Lowest level of a quantum-well structure with 100 meV barriers

In this cross-section the outer rectangles reach to infinity. The inner columns are 6, 3 and 4 nm wide, and the inner rows, from the top, 5 and 6 nm high.

  1    2    3    4    5
 [6]  [7]   8   [9]  10
 11  [12] [13] [14]  15
 16  [17]  18   19   20

Brackets mark the well material, with V = 0 and effective mass m = 0.06. Elsewhere V = 100 meV and m = 0.067. Bound the lowest level E of −∇·c∇ + V in the plane, where c = (38.1/m) meV·nm², and its binding energy below the continuum of the quantum wells. Then bound the probabilities of some well-occupied rectangles.

Bounds, including those on the binding energy and probabilities, are rounded outwards (lower ones down, upper ones up). Gaps, binding energies and the probabilities' ranges come from the printed bounds.

In meV and nm, c = 635.0 in the well and 568.7 outside. Motion along any one column or row costs at least that line's one-dimensional lowest level ε.

line | well widths | ε ≥
column 1, 6, 11, 16 | 5 nm | 53.3
column 2, 7, 12, 17 | unbounded | 0
column 3, 8, 13, 18 | 6 nm | 45.4
column 4, 9, 14, 19 | 11 nm | 23
column 5, 10, 15, 20 | no well | 100
row 1, 2, 3, 4, 5 | no well | 100
row 6, 7, 8, 9, 10 | unbounded and 4 nm | 0
row 11, 12, 13, 14, 15 | 13 nm | 18.3
row 16, 17, 18, 19, 20 | 6 nm | 45.4

The outermost lines put the continuum's edge between 45.4938 and 45.4939. With ε as the potential along the other axis, and the smaller c throughout, the adiabatic bound is E ≥ 28.6 by columns and 27.8 by rows. Hard walls around a 6 nm strip give E ≤ 635.0×π²/36 ≤ 174.1, too high to show binding.

Hersch's method gives each shared border its own number p, and adds p∫ψ² over that border to the energy on one side and −p∫ψ² on the other, which changes nothing in total. Each rectangle then separates into intervals with these Robin coefficients at their ends (c∂ψ/∂n + pψ = 0), and E is at least the lowest rectangle's level. The table gives each interval's two coefficients and its ground state, with rounded constants and coordinates measured within the rectangle, and adds up the exact levels, each rounded down.

rectangle | x ends: ground state | y ends: ground state | level ≥
1 | (open, −36): exp(0.0633x) | (−182, open): exp(−0.320y) | 100 − 2.3 − 58.3 = 39.4
2 | (36, 72): cos(0.168x − 0.36) | (−210, open): exp(−0.369y) | 100 + 16.0 − 77.6 = 38.4
3 | (−72, 30): cosh(0.184(3−x) + 0.30) | (−154, open): exp(−0.271y) | 100 − 19.2 − 41.8 = 39.0
4 | (−30, 116): cos(0.150x + 0.34) | (−204, open): exp(−0.359y) | 100 + 12.7 − 73.2 = 39.5
5 | (−116, open): exp(−0.204x) | (−146, open): exp(−0.257y) | 100 − 23.7 − 37.5 = 38.8
6 | (open, −68): exp(0.107x) | (100, 182): cos(0.269y − 0.53) | −7.3 + 46.0 = 38.7
7 | (68, 100): cos(0.196x − 0.50) | (−40, 210): sin(0.149(5−y) + 0.42) | 24.4 + 14.1 = 38.5
8 | (−100, −10): cosh(0.274(3−x) − 0.064) | (−110, 154): sinh(0.181(5−y) + 0.81) | 100 − 42.9 − 18.8 = 38.3
9 | (10, 202): cos(0.245x − 0.064) | (−76, 204): sin(0.0374(5−y) + 0.12) | 38.0 + 0.8 = 38.8
10 | (−202, open): exp(−0.355x) | (−34, 146): sin(0.134(5−y) + 0.48) | 100 − 71.8 + 10.2 = 38.4
11 | (open, −150): exp(0.264x) | (30, −100): cosh(0.196y + 0.28) | 100 − 39.6 − 21.9 = 38.5
12 | (150, 36): cos(0.194x − 0.88) | (54, 40): cos(0.151y − 0.51) | 23.9 + 14.5 = 38.4
13 | (−36, 74): cos(0.112x + 0.47) | (106, 110): cos(0.220y − 0.65) | 7.9 + 30.6 = 38.5
14 | (−74, 214): sin(0.110(4−x) + 0.32) | (150, 76): cos(0.220y − 0.82) | 7.7 + 30.7 = 38.4
15 | (−214, open): exp(−0.376x) | (112, 34): cos(0.187y − 0.81) | 100 − 80.6 + 19.8 = 39.2
16 | (open, −184): exp(0.324x) | (open, −30): exp(0.0528y) | 100 − 59.6 − 1.6 = 38.8
17 | (184, 146): cos(0.260x − 0.84) | (open, −54): exp(0.0850y) | 43.0 − 4.6 = 38.4
18 | (−146, 118): cosh(0.270(3−x) + 1.0) | (open, −106): exp(0.186y) | 100 − 41.6 − 19.8 = 38.6
19 | (−118, 148): sinh(0.196(4−x) + 0.98) | (open, −150): exp(0.264y) | 100 − 21.8 − 39.6 = 38.6
20 | (−148, open): exp(−0.260x) | (open, −112): exp(0.197y) | 100 − 38.6 − 22.1 = 39.3

Hence E ≥ 38.3, set by rectangle 8. Subdividing tightens this. Each row below uses the optimal p on its grid for the lower bound, and Rayleigh–Ritz with piecewise biquadratic functions for the upper one. Those end in exponential tails.

parts per inner side | per open side | numbers p | lower | upper | gap/binding | time
1 | 1 | 31 | 38.58 | 41.59 | 50% | 7 ms
2 | 2 | 142 | 39.20 | 39.97 | 13% | 20 ms
4 | 4 | 604 | 39.392 | 39.480 | 1.5% | 40 ms
8 | 8 | 2488 | 39.433 | 39.450 | 0.28% | 0.2 s
16 | 17 | 10676 | 39.4447 | 39.4486 | 0.065% | 1.1 s

It binds by 6.0452 to 6.0492 meV (the table divides by the first), where the adiabatic bound allows 16.9 and the certificate 7.2.

Add a potential ±v where the ground state has probability P. As a trial state it gives E(±v) ≤ E ± vP, so with E ≤ 39.4486, Hersch's lower bounds on E(+v) and E(−v) confine P.

place | v | E(+v) ≥ | E(−v) ≥ | proved range of P | best trial state
12 | 2 | 39.9292 | 38.9235 | 24.0% to 26.3% | 25.1%
17 | 1 | 39.6185 | 39.2378 | 16.9% to 21.1% | 19.0%
7 | 2 | 39.6651 | 39.1924 | 10.8% to 12.9% | 11.8%
13 | 2 | 39.6421 | 39.2196 | 9.6% to 11.5% | 10.5%
the barrier | 2 | 39.8065 | 39.0543 | 17.8% to 19.8% | 18.8%